Finite-size gap criteria for a 6-state chain with a matrix-product ground state

On an infinite chain with the states |0⟩, |1⟩, |2⟩, |3⟩, |4⟩, |5⟩, Ω has amplitudes ⋯A(s₁)A(s₂)⋯, where
A(0) = [[1,0,0], [0,−1,0], [0,0,1]]
A(1) = [[0,0,0], [0,0,1], [0,0,0]]
A(2) = [[0,0,0], [1,0,0], [0,1,0]]
A(3) = [[1,0,0], [0,−1,0], [0,0,−1]]
A(4) = [[0,0,0], [1,0,0], [0,−1,0]]
A(5) = [[0,1,0], [0,0,0], [0,0,0]]
In H = Σhᵢ, each h projects 2 adjacent sites on the kernel of their density matrix in Ω. Bound the bulk gap Δ.

All bounds are rounded outwards (lower ones down, upper ones up). The percentage width comes from the printed bounds, as does the percentage after “at least”, which is rounded down.

The entries of A(s₁)A(s₂) give the 2-site states that occur in Ω:
(1,1): |00⟩ + |03⟩ + |30⟩ + |33⟩ + |52⟩ + |54⟩
(1,2): |05⟩ + |35⟩ − |50⟩ − |53⟩
(1,3): |51⟩
(2,1): −|02⟩ − |04⟩ + |20⟩ + |23⟩ − |32⟩ − |34⟩ + |40⟩ + |43⟩
(2,2): |00⟩ + |03⟩ + |12⟩ − |14⟩ + |25⟩ + |30⟩ + |33⟩ + |45⟩
(2,3): −|01⟩ + |10⟩ − |13⟩ − |31⟩
(3,1): |22⟩ + |24⟩ − |42⟩ − |44⟩
(3,2): |02⟩ − |04⟩ − |20⟩ − |23⟩ − |32⟩ + |34⟩ + |40⟩ + |43⟩
(3,3): |00⟩ − |03⟩ + |21⟩ − |30⟩ + |33⟩ − |41⟩
They span 9 of 36 dimensions. Products of length 2 span all 3×3 matrices and 3 sites have exactly 9 zero-energy states. So on any longer stretch those differ only by their end indices, and Ω is the infinite chain's only one. The range of h is the orthogonal complement, spanned by these orthogonal vectors (squared norms in brackets):
φ₁ = |11⟩ (1)
φ₂ = |15⟩ (1)
φ₃ = |55⟩ (1)
φ₄ = |00⟩ − |33⟩ (2); φ₅ = |03⟩ − |30⟩ (2); φ₆ = |12⟩ + |14⟩ (2); φ₇ = |21⟩ + |41⟩ (2); φ₈ = |25⟩ − |45⟩ (2); φ₉ = |52⟩ − |54⟩ (2); φ₁₀ = |12⟩ − |14⟩ − |25⟩ − |45⟩ (4); φ₁₁ = |00⟩ − |03⟩ − 2|21⟩ − |30⟩ + |33⟩ + 2|41⟩ (12); φ₁₂ = |00⟩ + |03⟩ − |12⟩ + |14⟩ − |25⟩ + |30⟩ + |33⟩ − |45⟩ − 2|52⟩ − 2|54⟩ (16)
φ₁₃ = |01⟩ + |10⟩ (2); φ₁₄ = |13⟩ − |31⟩ (2); φ₁₅ = |01⟩ − |10⟩ − |13⟩ − |31⟩ (4)
φ₁₆ = |02⟩ + |20⟩ (2); φ₁₇ = |23⟩ + |34⟩ (2); φ₁₈ = |02⟩ − |20⟩ + |23⟩ − |34⟩ (4)
φ₁₉ = |04⟩ − |32⟩ (2); φ₂₀ = |40⟩ − |43⟩ (2); φ₂₁ = |04⟩ + |32⟩ + |40⟩ + |43⟩ (4)
φ₂₂ = |05⟩ − |35⟩ (2); φ₂₃ = |50⟩ − |53⟩ (2); φ₂₄ = |05⟩ + |35⟩ + |50⟩ + |53⟩ (4)
φ₂₅ = |22⟩ − |24⟩ (2); φ₂₆ = |42⟩ − |44⟩ (2); φ₂₇ = |22⟩ + |24⟩ + |42⟩ + |44⟩ (4)

H² is H plus anticommutators, and only those of overlapping terms can be negative. Projectors obey {h₁,h₂} ≥ −c(h₁ + h₂), where c² is the largest eigenvalue x < 1 of h₁h₂. Its distinct blocks with such an x above 0, with the inner products of the unnormalized vectors:
On the 56 states connected to |000⟩ h₁ and h₂ have ranks 42 and 42; (36x − 1)(16x − 1)(4x − 1)⁴(x − 1)³¹ = 0; x = 1/4
On the 48 states connected to |001⟩ h₁ and h₂ have ranks 36 and 36; (8x − 1)(3x − 1)(x − 1)²⁶(16x² − 9x + 1) = 0; x = (9 + √17)/32
On the 24 states connected to |022⟩ h₁ and h₂ have ranks 18 and 18; (4x − 1)²(x − 1)¹³ = 0; x = 1/4
φ₂₂|1⟩, φ₂₃|1⟩, φ₂₄|1⟩ against |5⟩φ₁₃, |5⟩φ₁₄, |5⟩φ₁₅: [[0,0,0], [1,1,2], [1,−1,0]]; (4x − 1)(x − 1) = 0; x = 1/4
φ₃|0⟩, φ₃|3⟩, φ₂₂|5⟩, φ₂₃|5⟩, φ₂₄|5⟩ against |0⟩φ₃, |3⟩φ₃, |5⟩φ₂₂, |5⟩φ₂₃, |5⟩φ₂₄: [[0,0,0,1,1], [0,0,0,−1,1], [1,−1,0,0,0], [0,0,2,0,0], [1,1,0,0,2]]; (4x − 1)(x − 1)⁴ = 0; x = 1/4
So c ≤ 0.641: H² ≥ (1 − 2c)H has coefficient −0.282 and fails.

Finite-size criteria. Let εₘ be the least nonzero level of m consecutive terms. Here ε₃ ≥ 0.2973, so for weights wⱼ the translates of (Σwⱼhⱼ)² sum to at least ε₃(Σwⱼ)²H/3, by Cauchy–Schwarz. That sum counts the products of terms n apart with weight qₙ = Σwⱼwⱼ₊ₙ. Compared with q₁H², it lacks only products of commuting terms, which are ≥ 0, and h² = h bounds its excess.
Knabe's flat weights: w = (1, 1, 1), q = (3, 2, 1), so 2H² + H ≥ (3²/3)·0.2973H, which is empty unless ε₃ > 1/3.
Gosset and Mozgunov's j(m + 1 − j): w = (3, 4, 3), q = (34, 24, 9), so 24H² + 10H ≥ (10²/3)·0.2973H, which is empty unless ε₃ > 3/10.

The transfer map E(X) = ΣA(s)XA(s)ᵀ is [[2,1,0], [2,2,1], [0,2,2]] on X₁₁,X₂₂,X₃₃, −2 on X₁₂ (likewise transposed), 0 on X₁₃ (likewise transposed) and 0 on X₂₃ (likewise transposed). From (x + 2)²x⁵(x − 2)(x − 4) = 0 its top eigenvalue is λ = 4, with left eigenvector L = diag(2, 2, 1) and right R = diag(1, 2, 2). The next in modulus is 2, so the correlation length is 1.44.

Upper bound. Superpose, with phases zˣ = e^(ikx), the states in which site x has B in place of A, where B(0) = e₂₁, B(1) = 0, B(2) = 0, B(3) = e₂₁, B(4) = 0, B(5) = e₂₂ in matrix units eᵢⱼ. A term of H feels only the copies with B under it, and each φ with N ≠ 0 contributes:
φ | N = ⟨φ|BA + zAB⟩ | tr(N†LNR)/‖φ‖²
φ₃ | ze₁₂ | 4
φ₈ | 2ze₃₂ | 4
φ₁₂ | −4ze₂₁ | 2
φ₁₆ | ze₃₁ | 1/2
φ₁₇ | ze₃₁ | 1/2
φ₂₁ | −2ze₃₁ | 1
φ₂₄ | 2ze₁₁ − 2ze₂₂ | 6
The sum 18, over λ²tr(LR) = 128, is the energy per site: 9/64 at k = π. Copies 0,1,2,3 sites apart overlap by 1/4, −1/8, 1/16, −1/32, and the Fourier sum of all overlaps is the squared norm per site, 3/4. So Δ ≤ 3/16. The single mode Σₓe^(ikx)(Oₓ − ⟨O⟩)Ω with O = |5⟩⟨5| and k = 0 gives 7/10. Optimizing B on 1, 2 sites (45, 270 parameters, 0.2 s) gives Δ ≤ 3/16, 0.180 at k = π.

The lower bounds from each length follow, but no length makes a finite-size criterion positive. A semidefinite program also finds a γ for which H² − γH splits into positive m-term pieces and positive distant products, so Δ ≥ γ.
m | largest matrix | εₘ ≥ | unknowns in the program | γ | seconds
2 | 56 | 0.3596 | 78 | fails (≈ −0.18) | 0.1
3 | 304 | 0.2973 | 3991 | 0.105 | 18

So 0.105 ≤ Δ ≤ 0.180, a width of 42% of the upper bound. The level ε₃ exceeds Δ by at least 65%.